Rydberg blockade on an 11-site fragment of the face-centred cubic lattice, at detuning Δ = 6

Among 11 atoms, the blockaded pairs are 1–3, 1–8, 1–10, 2–4, 2–9, 2–11, 3–5, 3–8, 3–10, 4–6, 4–9, 4–11, 5–10, 6–11, 7–8, 7–9, 8–10, 9–11. No such pair may be doubly excited. In units of half the Rabi frequency, H = −Σ σˣᵢ − Δk on the allowed configurations, where k counts excited atoms and Δ = 6. Bound the lowest energy E₀.

Bounds, including those on Hψ/ψ, ⟨k⟩ and the cliques' levels, are rounded outwards (lower ones down, upper ones up). Widths come from the printed bounds.

Keeping the blockade only inside the cliques {1,3,8,10}, {2,4,9,11}, {5}, {6}, {7} enlarges the space, which can only lower the energy. Each clique is then a superatom whose drive grows as √size, with lowest level −(6 + √(36 + 4×4))/2 > −6.606 and −(6 + √(36 + 4×1))/2 > −6.163, so E₀ ≥ −2×6.606 − 3×6.163 = −31.701.

Off-diagonal elements are ≤ 0, so E₀ ≥ min Hψ/ψ for any ψ > 0 (Barta). The N(k) configurations with k excitations leave at most F(k) atoms free to be excited. Take ψ = 2.8ᵏ. Then Hψ/ψ (last column) is lowest for an excited set that leaves the most free:
k | N | such a set | its free atoms | F | −k/2.8 − 6k − 2.8F ≥
0 | 1 | {} | {1…11} | 11 | −30.8
1 | 11 | {5} | {1,2,4,6,7,8,9,11} | 8 | −28.76
2 | 37 | {1,5} | {2,4,6,7,9,11} | 6 | −29.52
3 | 38 | {1,5,7} | {2,4,6,11} | 4 | −30.28
4 | 12 | {1,2,5,6} | {7} | 1 | −28.23
5 | 1 | {1,2,5,6,7} | {} | 0 | −31.79
So this ψ gives E₀ ≥ −31.79. From above, ψ = 14ᵏ weights the rows by N×196ᵏ, mostly k = 4 (5.8%) and k = 5 (94.1%). The unrounded weights give ⟨k⟩ ≥ 4.940, so E₀ ≤ −(6 + 2/14)⟨k⟩ ≤ −30.34.

Now let ψ be any function of k. Barta gives E₀ ≥ −30.9 if every ratio r(k) = ψ(k+1)/ψ(k) has F(k)r(k) ≤ 30.9 − 6k − k/r(k−1). Rounding each down:
  r(0) = 30.9/11 → 2.809
  r(1) = (30.9 − 6 − 1/2.809)/8 → 3.068
  r(2) = (30.9 − 12 − 2/3.068)/6 → 3.041
  r(3) = (30.9 − 18 − 3/3.041)/4 → 2.978
  r(4) = (30.9 − 24 − 4/2.978)/1 → 5.556
and finally 30.9 − 30 − 5/5.556 ≈ 0.000072 ≥ 0. This is a tridiagonal eigenproblem with squared off-diagonals (k+1)F(k) = 11, 16, 18, 16, 5. Rayleigh's upper bound replaces F(k) by its mean (k+1)N(k+1)/N(k), giving 11, 2²×37/11 ≈ 13.5, 3²×38/37 ≈ 9.24, 4²×12/38 ≈ 5.05, 5²×1/12 ≈ 2.08.

Or each excited atom brings its own factor:
atoms | neighbours | factor | true occupation ≈
5, 6 | 5: {3,10} | 5.92 | 0.97
7 | 7: {8,9} | 5.92 | 0.97
1, 2 | 1: {3,8,10} | 5.92 | 0.97
3, 4, 10, 11 | 3: {1,5,8,10} | 0.16 | <0.0001
8, 9 | 8: {1,3,7,10} | 0.31 | <0.0001
Of the 100 configurations, none is worse than the first of these three:
  none excited, all free: −5×5.92 − 4×0.16 − 2×0.31 ≥ −30.860
  {1,2,5,6,7} excited, none free: −30 − 5/5.92 ≥ −30.845
  {5,6,8,9} excited, none free: −24 − 2/5.92 − 2/0.31 ≥ −30.790
So E₀ ≥ −30.860, against −31.79 with one factor.

Barta's and Rayleigh's bounds, each optimized separately, with parameters counted after symmetry and widths relative to the 0.812027 that driving provably gains below −30:
  ψ(k), from the two tridiagonal eigenvalues (5 parameters): [−30.8999, −30.3516], 68%
  a factor per excited atom (5 parameters): [−30.8447, −30.8120], 4.0%
  × a function of k (9 parameters): [−30.8135, −30.8120], 0.18%
  × a factor per free atom (12 parameters): [−30.812049, −30.812027], 0.0027%
  × second-neighbour pair factors (14 parameters): [−30.812038, −30.812027], 0.0014%
  eigenvector (all 100 configurations): [−30.812028, −30.812027]

Eigenvectors also give E₀ ≥ −29.5956 at Δ = 5.75 and −32.0311 at 6.25. By concavity in Δ, the ground state's ⟨k⟩ lies between 4(30.812027 − 29.5956) = 4.865708 and 4(32.0311 − 30.812027) = 4.876292. So a measurement finds the one maximum independent set with probability ≥ ⟨k⟩ − 4 ≥ 0.865708 (numerically 0.88).